Sharing the field among bonds: the XYZ model in a field on a pentagon

Each site has a spin ½ with Pauli matrices X, Y, Z, and a string is a product of these. Enclose the lowest eigenvalue E₀ of
  (a) H = −5X₁X₂ + Y₁Y₂ − Z₁Z₂ − 5X₁X₅ + Y₁Y₅ − Z₁Z₅ − 5X₂X₃ + Y₂Y₃ − Z₂Z₃ − 5X₃X₄ + Y₃Y₄ − Z₃Z₄ − 5X₄X₅ + Y₄Y₅ − Z₄Z₅ − 8Z₁ − 8Z₂ − 8Z₃ − 8Z₄ − 8Z₅
  (b) H = −17X₁X₂ − 7Y₁Y₂ + Z₁Z₂ − 9X₁X₅ − 4Y₁Y₅ − 17X₂X₃ − 7Y₂Y₃ + Z₂Z₃ − 9X₃X₄ − 4Y₃Y₄ − 8X₄X₅ − 3Y₄Y₅ + Z₄Z₅ − 18Z₁ − 24Z₂ − 18Z₃ − 12Z₄ − 12Z₅
  (c) H = −5X₁X₂ + Z₁Z₂ − 4X₁X₅ − 3X₂X₃ − Y₂Y₃ − 3X₃X₄ − Y₃Y₄ − 5X₄X₅ + Z₄Z₅ − Z₁ − 3Z₂ − Z₃ − 3Z₄ − Z₅

Bounds are rounded outwards (lower ones down, upper ones up). Percentages come from the rounded numbers as printed.

(a) Giving each term its own lowest eigenvalue, E₀ ≥ −75. On one bond, ZZ = q = ±1 is conserved, so YY = −qXX and the second Z is q times the first. That leaves two anticommuting strings, so xXX + yYY + zZZ with fields −b and −b′ has the lowest level qz − √((x − qy)² + (b + qb′)²), listed below for q = 1 and then −1. Each site's field may be divided among its bonds so as to raise the total. Split H into the left sides of
  −5X₁X₂ + Y₁Y₂ − Z₁Z₂ − 4Z₁ − 4Z₂ ≥ min(−1 − √(6² + 8²), 1 − √(4² + 0²)) = −11
  −5X₁X₅ + Y₁Y₅ − Z₁Z₅ − 4Z₁ − 4Z₅ ≥ −11
  −5X₂X₃ + Y₂Y₃ − Z₂Z₃ − 4Z₂ − 4Z₃ ≥ −11
  −5X₃X₄ + Y₃Y₄ − Z₃Z₄ − 4Z₃ − 4Z₄ ≥ −11
  −5X₄X₅ + Y₄Y₅ − Z₄Z₅ − 4Z₄ − 4Z₅ ≥ −11
So E₀ ≥ −55.

For an upper bound, start from the state with Z₁ = Z₂ = Z₃ = Z₄ = Z₅ = 1. With c = cos θ and s = sin θ, U = exp(iθG/2) has U†PU = cP + i·sPG if P anticommutes with G. Apply U in turn for
  G = Y₁X₂, c₁ = 24/25, s₁ = −7/25
  G = X₄Y₅, c₂ = 24/25, s₂ = −7/25
  G = Y₃X₄, c₃ = 24/25, s₃ = −7/25
  G = Y₂X₃, c₄ = 24/25, s₄ = −7/25
Only products of the fixed strings have nonzero means in the starting state, so ⟨X₁X₂⟩ = −s₁c₄ = 168/625, ⟨Y₁Y₂⟩ = s₁ = −7/25, ⟨Z₁Z₂⟩ = c₄ = 24/25, ⟨X₁X₅⟩ = ⟨Y₁Y₅⟩ = 0, ⟨Z₁Z₅⟩ = c₁c₂ = 576/625, ⟨X₂X₃⟩ = −c₁s₄ = 168/625, ⟨Y₂Y₃⟩ = c₃s₄ = −168/625, ⟨Z₂Z₃⟩ = c₁c₃ = 576/625, ⟨X₃X₄⟩ = −s₃ = 7/25, ⟨Y₃Y₄⟩ = c₂s₃c₄ = −4032/15625, ⟨Z₃Z₄⟩ = c₂c₄ = 576/625, ⟨X₄X₅⟩ = −s₂ = 7/25, ⟨Y₄Y₅⟩ = s₂c₃ = −168/625, ⟨Z₄Z₅⟩ = c₃ = 24/25, ⟨Z₁⟩ = c₁ = 24/25, ⟨Z₂⟩ = c₁c₄ = 576/625, ⟨Z₃⟩ = c₃c₄ = 576/625, ⟨Z₄⟩ = c₂c₃ = 576/625, ⟨Z₅⟩ = c₂ = 24/25. This gives ⟨H⟩ = −5·(168/625) − 7/25 − 24/25 − 576/625 − 5·(168/625) − 168/625 − 576/625 − 5·(7/25) − 4032/15625 − 576/625 − 5·(7/25) − 168/625 − 24/25 − 8·(24/25) − 8·(576/625) − 8·(576/625) − 8·(576/625) − 8·(24/25) ≤ −48.7268.

Hence −55 ≤ E₀ ≤ −48.7268, a gap of 13% of the trial energy's depth below the spectrum's mean (at 0). Numerically (uncertified) E₀ ≈ −49.9394, so the lower bound has 81% of the slack.

(b) Term by term, E₀ ≥ −172. Split H into the left sides of
  −17X₁X₂ − 7Y₁Y₂ + Z₁Z₂ − 12Z₁ − 12Z₂ ≥ min(1 − √(10² + 24²), −1 − √(24² + 0²)) = −25
  −9X₁X₅ − 4Y₁Y₅ − 6Z₁ − 6Z₅ ≥ min(−√(5² + 12²), −√(13² + 0²)) = −13
  −17X₂X₃ − 7Y₂Y₃ + Z₂Z₃ − 12Z₂ − 12Z₃ ≥ −25
  −9X₃X₄ − 4Y₃Y₄ − 6Z₃ − 6Z₄ ≥ −13
  −8X₄X₅ − 3Y₄Y₅ + Z₄Z₅ − 6Z₄ − 6Z₅ ≥ min(1 − √(5² + 12²), −1 − √(11² + 0²)) = −12
So E₀ ≥ −88.

Both values of q tie on every bond, as these fields are tuned to make a product state exact. With ⟨Z⟩ = 2/3 and ⟨X⟩ = √5/3 on every site, ⟨H⟩ = −60·(5/9) + 3·(4/9) − 84·(2/3) = −88. The bounds meet, so E₀ = −88.

(c) Term by term, E₀ ≥ −33. Split H into the left sides of
  −5X₁X₂ + Z₁Z₂ − (3/2)Z₁ − 2Z₂ ≥ min(1 − √(5² + (7/2)²), −1 − √(5² + (1/2)²)) = −1 − √101/2
  −4X₁X₅ + (1/2)Z₁ ≥ min(−√(4² + (1/2)²), −√(4² + (1/2)²)) = −√65/2
  −3X₂X₃ − Y₂Y₃ − Z₂ − (1/2)Z₃ ≥ min(−√(2² + (3/2)²), −√(4² + (1/2)²)) = −√65/2
  −3X₃X₄ − Y₃Y₄ − (1/2)Z₃ − Z₄ ≥ −√65/2
  −5X₄X₅ + Z₄Z₅ − 2Z₄ − Z₅ ≥ min(1 − √(5² + 3²), −1 − √(5² + 1²)) = −1 − √26
So E₀ ≥ −2 − √26 − 3√65/2 − √101/2 ≥ −24.2174.

For an upper bound, take these blocks side by side (unnormalized, with Z = 1 on ↑):
  5|↑↑⟩ + 4|↑↓⟩ + 5|↓↑⟩ + 3|↓↓⟩ on sites 1 and 2, with ⟨X₁⟩ = 74/75, ⟨Z₁⟩ = 7/75, ⟨X₂⟩ = ⟨X₁X₂⟩ = 14/15, ⟨Y₂⟩ = 0, ⟨Z₂⟩ = 1/3, ⟨Z₁Z₂⟩ = −7/75
  5|↑⟩ + 4|↓⟩ on site 3, with ⟨X₃⟩ = 40/41, ⟨Y₃⟩ = 0, ⟨Z₃⟩ = 9/41
  5|↑↑⟩ + 5|↑↓⟩ + 4|↓↑⟩ + 3|↓↓⟩ on sites 4 and 5, with ⟨X₄⟩ = ⟨X₄X₅⟩ = 14/15, ⟨Y₄⟩ = 0, ⟨Z₄⟩ = 1/3, ⟨X₅⟩ = 74/75, ⟨Z₅⟩ = 7/75, ⟨Z₄Z₅⟩ = −7/75
A term's mean is the product of its parts' means in the blocks. This gives ⟨H⟩ = −5·(14/15) − 7/75 − 4·(74/75)·(74/75) − 3·(14/15)·(40/41) − 3·(40/41)·(14/15) − 5·(14/15) − 7/75 − 7/75 − 3·(1/3) − 9/41 − 3·(1/3) − 7/75 ≤ −21.2836.

Hence −24.2174 ≤ E₀ ≤ −21.2836, a gap of 14% of the trial energy's depth below the spectrum's mean (at 0). Numerically E₀ ≈ −21.4268, so the lower bound has 95% of the slack.